Bounds on the spin states of two spin-1 ions joined by a ligand at 105°

The cluster has six orbitals and eight electrons, with model parameters in eV:
- ions A and B: orbitals d₁ and d₂ at ε = −4.4; U = 5, J = 0.8
- ligand L: orbitals x and y at ε = −6; U = 3, J = 0.6
Each atom has Σ εᵢnᵢ + U Σ nᵢ↑nᵢ↓, plus Kanamori's (U − 5J/2)nᵢnⱼ − 2J Sᵢ·Sⱼ + J(c†ᵢ↑c†ᵢ↓cⱼ↓cⱼ↑ + h.c.) for each pair of its orbitals. The hopping −t Σσ (c†ᵢσ cⱼσ + h.c.) has t = 1.19 for A(d₁)–L(x); t = −1.19 for B(d₁)–L(x); t = 0.91 for A(d₁)–L(y) and B(d₁)–L(y); t = 0.1 for A(d₁)–B(d₁).

E(S) is this finite model's lowest energy with total spin S, measured from −24.4 eV, the rounded minimum without hopping. Which spin is lowest, and how much of the Hilbert space does a proof need?

Bounds are rounded outwards (lower ones down, upper ones up, after a tiny safety margin that can shift even round values). Unless stated otherwise, differences and percentages come from the printed numbers.

Write n(s) for an atom with n electrons and spin s. The atomic multiplets used below are
- A and B: 1(1/2) at −4.4; 2(1) at −6.2; 2(0) at −4.6; 3(1/2) at −2.2
- L: 2(1) at −10.8; 2(0) at −9.6 and −8.4; 3(1/2) at −12; 4(0) at −12

Sort the states of spin S into classes by the multiplet on each atom, merging classes that differ by a symmetry of the bond pattern. If a state's parts have lengths xₖ, then ⟨H⟩ ≥ Σ fₖxₖ² − 2Σ τₖₗxₖxₗ, where fₖ is class k's atomic energy and τₖₗ, for l < k, is the norm of the hopping between two classes. So this comparison matrix's lowest eigenvalue bounds E(S) from below. H also conserves the parity of the electron count in each of {A(d₁), L(x), L(y), B(d₁)}, A(d₂) and B(d₂), so each parity sector can have its own matrix, and E(S) is at least the least of their bounds. Numerically a lowest state lies in (even, odd, odd) for S = 0, 1 and 2. There the matrix has eight classes for S = 0, eight classes for S = 1 and three classes for S = 2. Hopping within a class lowers f by the amount shown.

class | A L B | f | τ to earlier rows, S = 0 | τ to earlier rows, S = 1 | τ to earlier rows, S = 2 | x² at the bound, S = 0 | true weight
1 | 2(1) 4(0) 2(1) | 0 | – | – | – | 0.722 | 0.808
2 | 2(1) 4(0) 2(0) | 1.6 | no such state | – | no such state | – | –
3 | 2(0) 4(0) 2(0) | 3.2 | – | no such state | no such state | 0.002 | 0.00003
4 | 3(1/2) 3(1/2) 2(1) | 4 | 2.12 to 1, 0.0500 within | 2.12 to 1, 1.50 to 2, 0.100 within | 2.12 to 1, 0.100 within | 0.226 | 0.180
5 | 3(1/2) 3(1/2) 2(0) | 5.6 | 2.12 to 3, 0.0866 to 4, 0.0500 within | 1.50 to 2, 0.0866 to 4, 0.0500 within | no such state | 0.008 | 0.0005
6 | 3(1/2) 4(0) 1(1/2) | 5.8 | 0.173 to 1, 0.100 to 3, 1.83 to 4, 1.06 to 5 | 0.141 to 1, 0.141 to 2, 1.83 to 4, 1.06 to 5 | no such state | 0.025 | 0.004
7 | 3(1/2) 2(1) 3(1/2) | 9.2 | 1.06 to 4, 1.83 to 5 | 1.83 to 4, 1.50 to 5 | 2.12 to 4 | 0.004 | 0.002
8 | 3(1/2) 2(0) 3(1/2) | 10.4 | 1.83 to 4, 1.06 to 5 | 1.83 to 4, 1.06 to 5 | no such state | 0.007 | 0.005
9 | 3(1/2) 2(0) 3(1/2) | 11.6 | 1.83 to 4, 1.06 to 5 | 1.83 to 4, 1.06 to 5 | no such state | 0.006 | 0.0005

With their entries unrounded, the matrices' lowest eigenvalues are at least −1.219, −1.577 and −1.006. Next, keep all states below a cut in f. Alone they give an upper bound. Keeping their coupling to the rest, whose own block is replaced by floors from its comparison matrix, gives a lower bound. For S = 0 the cuts keep 1, 1, 41, 54 and 88 of 105 states. The last row is a verified diagonalization, and the others took 0.4 s in all.

method | E(0) | E(1) | E(2)
classes by charge alone | ≥ −2.165 | ≥ −1.764 | ≥ −1.039
classes by multiplet | ≥ −1.361 | ≥ −2.030 | ≥ −1.039
classes by multiplet and parity | ≥ −1.219 | ≥ −1.577 | ≥ −1.006
cut at 1 eV | [−1.219, 0.001] | [−1.577, 0.001] | [−1.006, 0.001]
cut at 3 eV | [−1.219, 0.001] | [−1.577, 0.001] | [−1.006, 0.001]
cut at 6 eV | [−1.012, −0.938] | [−1.001, −0.928] | [−0.979, −0.909]
cut at 10 eV | [−1.012, −0.955] | [−1.001, −0.963] | [−0.979, −0.978]
cut at 16 eV | [−1.012, −1.011] | [−1.001, −1.000] | [−0.979, −0.978]
all states | [−1.0115, −1.0114] | [−1.0009, −1.0008] | [−0.9789, −0.9788]

For S = 0 the multiplet bound in the sector shown misses the last row's upper end by 0.2076 eV, or 21% of |E(0)|, which measures the gain from hopping. Making the true state's couplings between classes all negative accounts for 0.1% of the unrounded slack; that part is interference around loops of classes. Finer classes needn't help: for S = 1, splitting the charge classes by multiplet lowers the bound. The ground state is a singlet, and the triplet is 10.5 to 10.7 meV higher. Given its upper bound, the rows down to the cut at 6 eV already exclude the other spins shown. Comparing the bounds by multiplet and parity with each other would wrongly favour S = 1. Successive intervals from S = 0 are in the ratio 1 : 2.08, where a Heisenberg coupling gives 1 : 2 and pure double exchange gives equal ones.

With every hopping scaled, the bound by multiplet and parity and a numerical eigenvector give these brackets.

factor | E(0) | E(1) | E(2) | width/|E(0)|
0.25 | [−0.0718, −0.0700] | [−0.0737, −0.0698] | [−0.06988, −0.06930] | 2.6%
0.5 | [−0.294, −0.273] | [−0.325, −0.272] | [−0.2734, −0.2690] | 7.7%
1.5 | [−2.742, −2.059] | [−3.594, −2.031] | [−2.029, −1.965] | 33%
2 | [−4.659, −3.307] | [−5.938, −3.255] | [−3.221, −3.114] | 41%